N-representability conditions beyond T1 and T2: 5 electrons in 5 orbitals of the propargyl radical with its C3–H5 and C3–H6 bonds stretched to 2.30 Å

The propargyl radical (C₃H₃, SMILES C#C[CH2], with its heavy atoms numbered from the left), with its C3–H5 and C3–H6 bonds stretched from 1.07 to 2.30 Å. It lies in the yz plane. We keep 5 electrons in 5 localized ROHF/6-31G orbitals of the doublet, and freeze the other 16. Filled in the mean field: 1 = sp(C3), 2 = σ(H5–C3–H6). Half filled: 3 = px(C1) − px(C3). Empty: 4 = σ*(H5–C3–H6), 5 = py(C3).

H = Σ h_pq E_pq + ½ Σ (pq|rs)(E_pq E_rs − δ_qr E_ps), where E_pq = a_p†a_q + b_p†b_q, and a and b annihilate up and down electrons. Our bounds are for this finite model, defined by these rounded integrals, with h_pq = h_qp, (pq|rs) = (qp|rs) = (rs|pq) and all others zero. All energies are in millihartree.
h11 = −1988, h22 = −1447, h33 = −1657, h44 = −1424, h55 = −1586, h14 = 276, h25 = −228
(11|11) = 499, (11|22) = 311, (11|33) = 420, (11|44) = 343, (11|55) = 439, (22|22) = 318, (22|33) = 256, (22|44) = 338, (22|55) = 312, (33|33) = 473, (33|44) = 269, (33|55) = 420, (44|44) = 379, (44|55) = 327, (55|55) = 478
(12|12) = 67, (13|13) = 59, (14|14) = 93, (15|15) = 58, (23|23) = 5, (24|24) = 139, (25|25) = 78, (34|34) = 14, (35|35) = 19, (45|45) = 74
(11|14) = −123, (11|25) = 83, (22|14) = 10, (22|25) = −14, (33|14) = −114, (33|25) = 102, (44|14) = 4, (44|25) = −27, (55|14) = −91, (55|25) = 93
(12|15) = 21, (12|24) = 74, (12|45) = −65, (13|34) = −28, (14|25) = −72, (15|24) = −29, (15|45) = −11, (23|35) = 10, (24|45) = −87

We want a narrow window on the energy E of the lowest doublet. What should we reach for if even the three-index conditions T1 and T2 aren't enough? The variational 2-RDM (two-electron reduced density matrix) lower bound, or bootstrap, is a semidefinite program. Its unknowns are the one- and two-body moments (expectation values), and it minimizes ⟨H⟩ under conditions that the true state meets. The moments that it finds, the minimizer, need not be those of any state. They can be taken real, and averaged over spin rotations and the changes of orbitals' signs that leave H unchanged. For an open shell, averaging over rotations makes the program smaller but the bound weaker. We start with the sum rules ⟨N⟩ = 5, ⟨E_pq N⟩ = 5⟨E_pq⟩ and ⟨S²⟩ = ¾, and with ⟨O†O⟩ ≥ 0 for every O that removes two electrons (the P condition), adds two (Q) or moves one (G). Once we have added the three-index conditions, we set a target for the gap. At each step we try several further conditions, and keep the cheapest that meets the target, or else the cheapest that gains at least three quarters as much as the best.

For orbital 1, say, n1 = E11, m1 = 2 − n1, S1 is its spin, and z1, s1 and d1 project on zero, single and double occupation. A configuration lists the number of electrons in each orbital. The upper bound comes from a trial state, here the lowest doublet eigenvector, at −5446.248. Its main configurations, with their weights rounded down, are 22100 69.6%, 20120 17.3%, 11111 7.7%, 12110 2.0%, 21101 0.92%, 02120 0.58%. Numbers are computed in floating point unless they are called proved. Proved bounds are rounded outwards. Unproved energies and gains can be off by 1 in their last digit, as we round them so that they add up. Working uses the printed numbers, an expectation value given without working uses the unrounded moments, and a 0 may be a small number rounded.

P, Q and G give −5457.333, which leaves a gap of 11.085. We show a few of the moments, rounded, in units of 10⁻⁴. We mostly pick ones that differ a lot from the trial state's, or that a test below depends on.
moment | meaning | trial state | minimizer
d4 | σ*(H5–C3–H6) doubly occupied | 1861 | 1654
s3 | orbital 3 singly occupied | 10000 | 9729
z1 | sp(C3) empty | 186 | 551
m1n4 | holes in sp(C3) times electrons in σ*(H5–C3–H6) | 1511 | 2065
S1·S5 | spin correlation of sp(C3) and py(C3) | 183 | 217
S3·S4 | spin correlation of orbital 3 and σ*(H5–C3–H6) | −290 | 182
E52 | an electron from σ(H5–C3–H6) to py(C3) | −145 | −31
Against the trial state, the minimizer changes the terms of H that move no electrons by +8.20. Among the others, it saves most on moving an electron from σ(H5–C3–H6) to py(C3) (−9.53), then a pair from sp(C3) to py(C3) (−6.27), then a pair from sp(C3) to σ*(H5–C3–H6) (−6.24).

Erdahl's T1 condition is ⟨O†O + OO†⟩ ≥ 0 for any sum O of products of three annihilators. The three-body terms cancel. T2 is like T1, but for products of a creator followed by two annihilators. The negative eigenvalues of the whole T1 matrix, over spin orbitals, add up to −4333 in those units, with most weight on products of the orbitals 135 (20%), 234 (19%), 145 (15%) and 125 (6%). Those of T2 add up to −16120, led by 1†14 (9%), 1†13 (7%), 5†25 (6%) and 2†15 (6%).

To find the numbered tests, we scan thousands of simple inequalities at the minimizer, and pick a few that it breaks, favouring short ones with a large estimated gain.

(1) The spin of py(C3) can couple to sp(C3) only while that holds one electron, and S1·S5 is −¾ in a singlet and ¼ in a triplet. So S1·S5 ≤ ¼ s1.
⟨¼ s1 − S1·S5⟩ = ¼(369) − 217 ≈ −125, which is impossible. The trial state gives 67.

(2) An odd number of electrons in sp(C3), σ(H5–C3–H6) and py(C3) leaves a net spin. With Y = m1 + m2 − 2 n4 − n5 + 1 and T = S1 + S2 + S5, Y + 2Tz is odd, so its square is at least 1, and averaging over rotations gives 3Y² + 4T² ≥ 3.
⟨Y²⟩ = ⟨1 + 3 m1 + 3 m2 − n5 + 2 z1 + 2 z2 + 8 d4 + 2 d5 + 2 m1m2 − 4 m1n4 − 2 m1n5 − 4 m2n4 − 2 m2n5 + 4 n4n5⟩ = 10000 + 3(1472) + 3(4449) − 1404 + 2(551) + 2(1747) + 8(1654) + 2(423) + 2(1542) − 4(2065) − 2(1897) − 4(7592) − 2(1749) + 4(1480) = 8117
⟨T²⟩ = ⟨¾ s1 + ¾ s2 + ¾ s5 + 2 S1·S2 + 2 S1·S5 + 2 S2·S5⟩ = ¾(369) + ¾(956) + ¾(557) + 2(−314) + 2(217) + 2(−464) = 289.5
⟨3Y² + 4T² − 3⟩ = 3(8117) + 4(289.5) − 30000 = −4491, which is impossible. The trial state gives 1089.

T2′ extends T2 by letting each of its two squares add its own single annihilators, on any of the same orbitals, to O.
Adding all of T1, which costs 875, leaves 4.498. Adding all of T2′ as well, which costs 10455, leaves 1.273.

Step 1. Together they give −5447.521, which leaves a gap of 1.273. We set a target of 0.05.
moment | meaning | trial state | minimizer
S2·S3 | spin correlation of σ(H5–C3–H6) and orbital 3 | −215 | −307
S2·S4 | spin correlation of σ(H5–C3–H6) and σ*(H5–C3–H6) | 183 | 234
S3·S4 | spin correlation of orbital 3 and σ*(H5–C3–H6) | −290 | −420
E41 | an electron from sp(C3) to σ*(H5–C3–H6) | 179 | 164
E52 | an electron from σ(H5–C3–H6) to py(C3) | −145 | −163
Against the trial state, the minimizer changes the terms of H that move no electrons by −0.83. Among the others, it saves most on moving an electron from σ(H5–C3–H6) to py(C3) (−1.58), then an electron from sp(C3) to σ*(H5–C3–H6) (−1.51), then two electrons from sp(C3) and σ(H5–C3–H6) to σ*(H5–C3–H6) and py(C3) (−0.65).

We can ask that a few orbitals have a positive reduced density matrix, with only the electron numbers and spins that the other orbitals can complete. Its higher moments are new unknowns, shared with any other condition on those orbitals. Three-positivity is ⟨O†O⟩ ≥ 0 for every O with terms of degree one and three, with the three-body moments as new unknowns.
A condition's cost is its number of Lagrange multipliers: one for an equation or inequality, and r(r + 1)/2 for each spin block with r rows, which makes 1000 for P, Q and G. Its least eigenvalue is that of its matrix at the current minimizer, in the moments' units, with a row for each distinct product of operators. Its gain is the rise in the bound when we add it and solve again. A density matrix has a row for each allowed state. Higher moments are chosen to make the least eigenvalue as large as possible, even where kept conditions share them.
To search for good orbitals for a type and size of condition, we find its least eigenvalue on up to 20 sets, and try those where it is lowest.
condition | cost | least eigenvalue | gain
density matrix of {1,3,4} | 103 | −0.64 | 0.029
density matrix of {1,2,3,4} | 750 | −1.6 | 0.785
density matrix of {1,3,4,5} | 750 | −0.92 | 0.472
density matrix of {2,3,4,5} | 750 | −1.6 | 0.450
density matrices of all triples | 1030 | −0.64 | 0.051
three-positivity on {1,2,4,5} | 5732 | −3.4 | 0.231
We keep the density matrix of {1,2,3,4}, and the gap falls to 0.488.

Step 2.
moment | meaning | trial state | minimizer
s3 | orbital 3 singly occupied | 10000 | 9975
S3·S4 | spin correlation of orbital 3 and σ*(H5–C3–H6) | −290 | −347
S3·S5 | spin correlation of orbital 3 and py(C3) | 65 | 104
E52 | an electron from σ(H5–C3–H6) to py(C3) | −145 | −121
E41E52 | electrons from sp(C3) to σ*(H5–C3–H6) and from σ(H5–C3–H6) to py(C3) | 3880 | 3932

The Brillouin conditions are ⟨[H, E_pq]⟩ = 0, which holds in any eigenstate.
condition | cost | least eigenvalue | gain
Brillouin conditions | 10 | – | 0.001
density matrix of {1,3,5} | 103 | 0.02 | 0.000
density matrix of {1,2,3,5} | 750 | −0.40 | 0.220
density matrix of {1,2,4,5} | 750 | −0.32 | 0.305
density matrix of {1,3,4,5} | 750 | −0.17 | 0.037
density matrix of {2,3,4,5} | 750 | −0.71 | 0.222
three-positivity on {1,2,4,5} | 5732 | −2.9 | 0.277
The last addition has cut the gain of the density matrix of {1,3,4,5} from 0.472 to 0.037. We keep the density matrix of {1,2,4,5}, and the gap falls to 0.183.

Step 3. The unit is now 10⁻⁵.
moment | meaning | trial state | minimizer
S2·S3 | spin correlation of σ(H5–C3–H6) and orbital 3 | −2147 | −2283
S3·S4 | spin correlation of orbital 3 and σ*(H5–C3–H6) | −2897 | −3132
S3·S5 | spin correlation of orbital 3 and py(C3) | 649 | 830
E41 | an electron from sp(C3) to σ*(H5–C3–H6) | 1793 | 1874
E52 | an electron from σ(H5–C3–H6) to py(C3) | −1451 | −1312

condition | cost | least eigenvalue | gain
density matrix of {1,3,5} | 103 | 0 | 0.000
density matrix of {1,2,3,5} | 750 | −2.5 | 0.183
density matrix of {1,3,4,5} | 750 | −0.63 | 0.101
density matrix of {2,3,4,5} | 750 | −5.4 | 0.183
three-positivity on {1,2,4,5} | 5732 | 0 | 0.000
three-positivity on {2,3,4,5} | 5732 | 0 | 0.000
The last addition has raised the gain of the density matrix of {1,3,4,5} from 0.037 to 0.101. We keep the density matrix of {1,2,3,5}, and the gap falls to 0.000.

These three additions cost 2250, and meet the target. Leaving out each addition in turn would lose 0.465, 0.268 and 0.183. With our additions but without T2′, the gap would be 0.000. For the member of the multiplet with Sz = S, which S₊ annihilates, instead of the average over rotations, P, Q, G, T1 and T2′ alone would leave 0.158.

For the conditions that we kept, the Lagrange multipliers write H as a constant plus terms with nonnegative expectation values (a sum-of-squares certificate, too long to print). Rounding them and the trial state, checking in exact arithmetic and rounding the result outwards proves −5446.248 ≤ E ≤ −5446.247.